Is there a complete gap above band 1 of a hexagonal lattice with plane group p3?

An atom in the infinite continuum has H = −∇² + V with

V = 0.6 [sin x − sin y − sin(x − y)] − 0.5 [sin(2x − y) − sin(x − 2y) − sin(x + y)] + 0.3 [cos 2x + cos 2y + cos(2x − 2y)].

The coordinates are the phases bᵢ·r of the cell's reciprocal basis, so ∇² = ∂x² + ∂x∂y + ∂y², with energies in units of ħ²b₁²/2m. Reciprocal vectors G = (h, j) have integer entries, and |G|² = h² + hj + j². Bound Δ = min E₂(k) − max E₁(k), over the whole Brillouin zone of the primitive cell.

Bounds are rounded outwards (lower ones down, upper ones up), and squared distances are rounded up. Percentages and bounds on Δ come from the printed numbers, unless marked “before rounding” or “by slope”.

Term by term V ≥ −(0.6×3 + 0.5×3 + 0.3×3) = −4.2, and subdividing the cell proves V ≥ v = −2.01. Treated as separate oscillators (uncertified), the wells give Δ ≈ 0.45.

well at (in units of π) | per primitive cell | V | curvatures κ | quanta √(2κ) | lowest level
(4/3, 2/3) | 1 | −2.01 | 1.68, 1.68 | 1.83, 1.83 | −0.18
(0.73, 0.54) | 3 | −1.65 | 0.706, 3.50 | 1.19, 2.65 | 0.27
(2/3, 4/3) | 1 | 1.11 | 0.121, 0.121 | 0.492, 0.492 | 1.60

Symmetry and time reversal leave 1/6 of the zone, a triangle with corners Γ = (0, 0), K′ = (2/3, −1/3) and K = (1/3, 1/3), where |k|² ≤ 1/3. Plane waves up to a cutoff give upper bounds. On the rest H(k) ≥ d(G) = (|G| − |k|max)² − 2.01. If every d exceeds 0.4, subtracting Σ V|G⟩⟨G|V/(d − 0.4) over them (Schur) gives a lower matrix, whose levels below 0.4 are lower bounds at every k. Where a coarse search puts the edges, the two matrices give:

G² up to | waves | least d | E₁ at K′ | E₂ at K′
3 | 13 | (√4 − 0.577)² − 2.01 ≈ 0.01 | ≤ −0.507, no lower bound | ≤ 0.131, no lower bound
4 | 19 | (√7 − 0.577)² − 2.01 ≈ 2.3 | [−0.668, −0.570] | [−0.044, 0.052]
13 | 55 | (√16 − 0.577)² − 2.01 ≈ 9.7 | [−0.60319, −0.60291] | [0.01681, 0.01719]
27 | 97 | (√28 − 0.577)² − 2.01 ≈ 20.2 | [−0.603105, −0.603102] | [0.016903, 0.016905]

With 97 waves, the symmetry points and corners show that Δ ≤ 0.017 + 0.604 = 0.621:

k | levels for V = 0 | E₁ | E₂
Γ | 0, 1 (×6) | [−0.643, −0.642] | [0.251, 0.252]
M = (1/2, 0) | 1/4 (×2) | [−0.608, −0.607] | [0.021, 0.022]
K′ | 1/3 (×3) | [−0.604, −0.603] | [0.016, 0.017]

In between, use that H(k) − |k|² is affine in k. Cut the domain into six cells and freeze the lowest state of each centre. Its energy is at least E₁ and convex in k, so the corners prove E₁ ≤ −0.566:

corners | top Ritz value there
Γ, (1/3, −1/6), (1/6, 1/6) | −0.621, −0.599, −0.599
(1/6, 1/6), (1/3, −1/6), (1/3, 1/12) | −0.608, −0.597, −0.602
(1/6, 1/6), (1/3, 1/12), K | −0.603, −0.604, −0.566
(1/3, −1/6), (1/2, 0), (1/3, 1/12) | −0.592, −0.586, −0.604
(1/3, −1/6), K′, (1/2, 0) | −0.589, −0.571, −0.580
(1/3, 1/12), (1/2, 0), K | −0.601, −0.592, −0.571

For E₂, cut the domain afresh, and in each cell add to the lower matrix a large multiple of the projector on the centre's lowest state. That has rank one, so the least eigenvalue μ is still at most E₂. For any point c, μ − |k − c|² is concave in k, so its least value at the corners bounds the whole cell. With rounded entries this gives E₂ ≥ −0.015:

corners | μ there | c | squared distance to c | least difference
Γ, (1/3, −1/6), (1/6, 1/6) | 0.237, 0.075, 0.079 | (0.25, −0.01) | 0.061, 0.019, 0.024 | 0.055
(1/6, 1/6), (1/3, −1/6), (1/3, 1/12) | 0.087, 0.085, 0.037 | (0.33, 0.05) | 0.022, 0.047, 0.002 | 0.035
(1/6, 1/6), (1/3, 1/12), K | 0.075, 0.043, −0.001 | (0.33, 0.3) | 0.067, 0.047, 0.002 | −0.004
(1/3, −1/6), (1/2, 0), (1/3, 1/12) | 0.084, 0.005, 0.043 | (1/2, 0) | 0.084, 0, 0.021 | 0.000
(1/3, −1/6), K′, (1/2, 0) | 0.070, 0.001, 0.015 | (0.6, −0.19) | 0.066, 0.016, 0.028 | −0.015
(1/3, 1/12), (1/2, 0), K | 0.036, 0.017, 0.004 | (0.4, 0.19) | 0.023, 0.028, 0.016 | −0.012

Conversely, E₁ ≥ −0.603105 at K and E₂ ≤ 0.016905 at K′, so Δ ≤ 0.620010. The slack is the distance to that, as a share of its size. Now bisect the worst cell repeatedly, each half keeping its parent's bound if that is better. Here the corner values and distances aren't rounded. For comparison, the last column uses only that √(E + 2.01) has slope at most 1 in k, with at least as many cells.

cells | max E₁ ≤ | min E₂ ≥ | Δ ≥ | slack | time | Δ ≥, by slope
1 + 1 | −0.489 | −0.120 | 0.369 | 40% | 18 ms | −1.067
6 + 6 | −0.566 | −0.013 | 0.553 | 11% | 0.1 s | −0.276
24 + 24 | −0.5984 | 0.0137 | 0.6121 | 1.3% | 0.5 s | 0.172
100 + 100 | −0.603031 | 0.016903 | 0.619934 | 0.012% | 2.3 s | 0.402

So 0.619934 ≤ Δ ≤ 0.620010, and the gap is complete. Before rounding, the cutoff's uncertainty in the two levels behind the upper bound makes up 3.0% of this interval. Discarding the cells whose bounds rule them out puts the minimum within 0.012 of K′, up to symmetry. The oscillator estimate is about 0.73 times the gap.

The same proof at other depths gives:

V scaled by | max E₁ | min E₂ | Δ
0.25 | [0.167, 0.168] | [0.282, 0.284] | [0.114, 0.117]
0.5 | [−0.056, −0.054] | [0.245, 0.247] | [0.299, 0.303]
0.75 | [−0.316, −0.313] | [0.155, 0.156] | [0.468, 0.472]
1 | [−0.603105, −0.603031] | [0.016903, 0.016905] | [0.619934, 0.620010]